Weighted cluster bounds for the Kondo lattice model on the square lattice with flux π at n = 2/3

Spin-½ electrons move on an infinite two-dimensional lattice with sites A and B in each cell. Each site i also has a localized spin ½, labelled i′. Each cell's bonds, with the far end's cell offset in brackets, are of two types:
  α: A–B, B–A(1,0), with t = 1
  β: A–A(0,1), with t = 1; B–B(0,1), with t = −1
Each site has four bonds.

  H = −Σ_bonds t T_ij + Σ_sites J_K S_i·S_i′,

with T_ij = Σ_σ (c†_iσ c_jσ + h.c.), n_i = n_i↑ + n_i↓ and S_i the spin at i. Here J_K = 3. There are n = 2/3 electrons per site, or 4/3 per cell, and e is the ground-state energy per site. How well do clusters of 2 to 5 sites, and stars, bound e from below?

Bounds are rounded outwards (lower ones down, upper ones up), and levels are rounded down unless marked “about”. Unless stated otherwise, gaps and percentages come from the printed numbers.

Single bonds. Sharing each site's terms equally among its bonds writes H − μ Σ n_i, with μ = −3, as a sum of two-site operators h.
  α, 2 per cell: h = −T_12 + 0.75(S_1·S_1′ + S_2·S_2′) + 0.75(n_1 + n_2). With N = 0 to 4 electrons the lowest levels are 0, 0.5625 − 0.125√97 ≥ −0.6687, −0.6557, 2.0625 − 0.125√97 ≥ 0.8313 and 3.
  β, 2 per cell: the same h as α.
A cell has ⟨Σ n_i⟩ = 4/3, so e ≥ [2 × (−0.6687) + 2 × (−0.6687) − 3 × 4/3]/2 = −3.3374.

Stars. Give each site its own terms, with μ = −1.5, and half of each of its bonds. Its neighbours then enter through a single orbital 2, with hopping ½√(Σt²).
  Σt² = 4 × 1², so h = −T_12 + 3 S_1·S_1′ + 1.5 n_1, with lowest levels 0, −0.375 − 0.125√73 ≥ −1.4431, −1.4650, −1 and 3 for N = 0 to 4.
So e ≥ [2 × (−1.4650) − 1.5 × 4/3]/2 = −2.4650.

Upper bounds come from trial states. Uncorrelated sites, filled at random so as to minimize just the on-site terms, have energy −1.5. A Fermi sea among frozen local spins in a tripled cell (a net spin of 0.19 per site, densities that differ by up to 0.14 on equivalent sites) gives e ≤ −1.6406. Separate strips holding 3/4 of the bonds, in matrix-product states of bond dimension 120, give e ≤ −2.0839. A gap is the distance from a lower bound to −2.0839, relative to the energy −1.5 + 2.0839 = 0.5839 gained over the uncorrelated sites.

Anderson's clusters. Averaging a ground state over the lattice's symmetries keeps its energy and gives equivalent terms equal means. All sites are equivalent. Symmetries may change signs of c, so within a type a hopping on a bond of opposite t counts with a minus sign. So if a cluster operator h has the same total coefficient, for each type of term, as one cell of H − μ Σ n_i, then 2e − (4/3)μ = ⟨h⟩, which is at least the lowest level λ of h over all sectors of particle number and Sᶻ. Each bound has its own best μ, and a cluster's means refer to a mixture of the lowest states of h with the right density. The table gives the lower bound on e when each total is shared equally, and when the shares are optimized. Sites are named by position, so B10 is site B of cell (1,0).
row | sites | shape | bonds | largest sector | equal weights | optimized | gap | seconds
(a) | A00 B00 A01 | path | 1α 1β | 56 | −3.1204 | −2.9488 | 148% | <0.1
(b) | A00 B00 A01 B01 | 4-ring | 2α 2β | 346 | −2.6574 | −2.6574 | 98% | 0.1
(c) | A00 B00 B01 A10 | star | 2α 1β | 346 | −2.9998 | −2.6744 | 101% | 0.2
(d) | A00 B00 A01 B01 A02 | 4-ring, one dangling site | 2α 3β | 2252 | −2.6923 | −2.5922 | 87% | 3
(e) | B00 A01 B01 B02 A11 | star | 2α 2β | 2252 | −2.7651 | −2.4498 | 63% | 1
With equal weights (d) and (e) each lose to some smaller cluster. At equal size, optimized (e) beats (d) despite having fewer bonds.

Number the sites as listed, from 1. Row (a) has bonds α 12, β 13. Its optimized weights, at μ = −2.43, round to
  h = −2 T_12 − 2 T_13 + 4.15 S_1·S_1′ + 0.93 S_2·S_2′ + 0.92 S_3·S_3′ + 3.06 n_1 + 0.9 n_2 + 0.9 n_3.
With 0, 1, 2, … electrons the lowest levels are about 0.00, −2.48, −2.659, −2.29, −0.80, 2.31, 9.72. The proved minimum gives e ≥ [−2.6589 − 2.43 × 4/3]/2 ≥ −2.9495. A separate certificate, not shown, has less rounded coefficients, and its own minimum over all particle numbers gives −2.9488.

Row (c) has bonds α 12 24, β 23. Its optimized weights, at μ = −1.94, round to
  h = −2(T_12 + T_24)/2 + 2 T_23 + 0.23(S_1·S_1′ + S_4·S_4′)/2 + 4.5 S_2·S_2′ + 1.27 S_3·S_3′ + 0.2(n_1 + n_4)/2 + 2.71 n_2 + 0.97 n_3.
The levels are about 0.00, −2.58, −2.764, −2.763, −2.71, −2.53, −1.90, 0.72, 7.76. The proved minimum gives e ≥ [−2.7641 − 1.94 × 4/3]/2 ≥ −2.6754. A separate certificate with less rounded coefficients gives −2.6744.

Row (e) has bonds α 23 35, β 13 34. In its certificate, at μ = −1.75, h is the sum over rows of the coefficient times the average of the operators.
operators | equal share | mean at equal shares (uncertified) | optimized coefficient, rounded
S_i·S_i′, total 6:
  S_1·S_1′, S_4·S_4′ | 2/5 | −0.38 | 0.45
  S_2·S_2′, S_5·S_5′ | 2/5 | −0.38 | 0.45
  S_3·S_3′ | 1/5 | −0.10 | 5.1
n_i, total 3.5:
  n_1, n_4 | 2/5 | 0.62 | 0.33
  n_2, n_5 | 2/5 | 0.62 | 0.33
  n_3 | 1/5 | 0.86 | 2.84
The terms that leave no choice add −2(T_23 + T_35)/2 − 2(−T_13 − T_34)/2.
The levels are about 0.00, −2.49, −2.561, −2.566, −2.567, −2.51, −2.18, −1.86, −1.54, −0.23, 7.00. The proved minimum gives e ≥ [−2.5671 − 1.75 × 4/3]/2 ≥ −2.4503. A separate certificate with less rounded coefficients gives −2.4498. Equal weights let ⟨S_3·S_3′⟩ exceed ⟨S_2·S_2′⟩ by 0.28, and the optimum brings both to about −0.39.

Reweighting (e) gains 0.3153, or 46% of its gap at equal weights. By the unrounded bounds of separate runs, reweighting only S_i·S_i′ gives 49% of that gain and only n_i gives 11%.

The gap 0.3659 of (e) splits among the terms of H by the difference of their uncertified means (each T as on the first bond of its type):
term | coefficient per site | mean in the bound | in the best trial state | part of the gap
T_ij on α bonds | −1 | 0.6439 | 0.2630 | 0.381
T_ij on β bonds | −1 | 0.6439 | 0.5438 | 0.100
S_i·S_i′ | 3 | −0.3873 | −0.4257 | −0.115

Result: −2.4498 ≤ e ≤ −2.0839, a gap of 63%. The lower bound comes from the separate certificate for row (e). The best mean-field energy found, −1.6406, is too high by 0.4433 to 0.8092.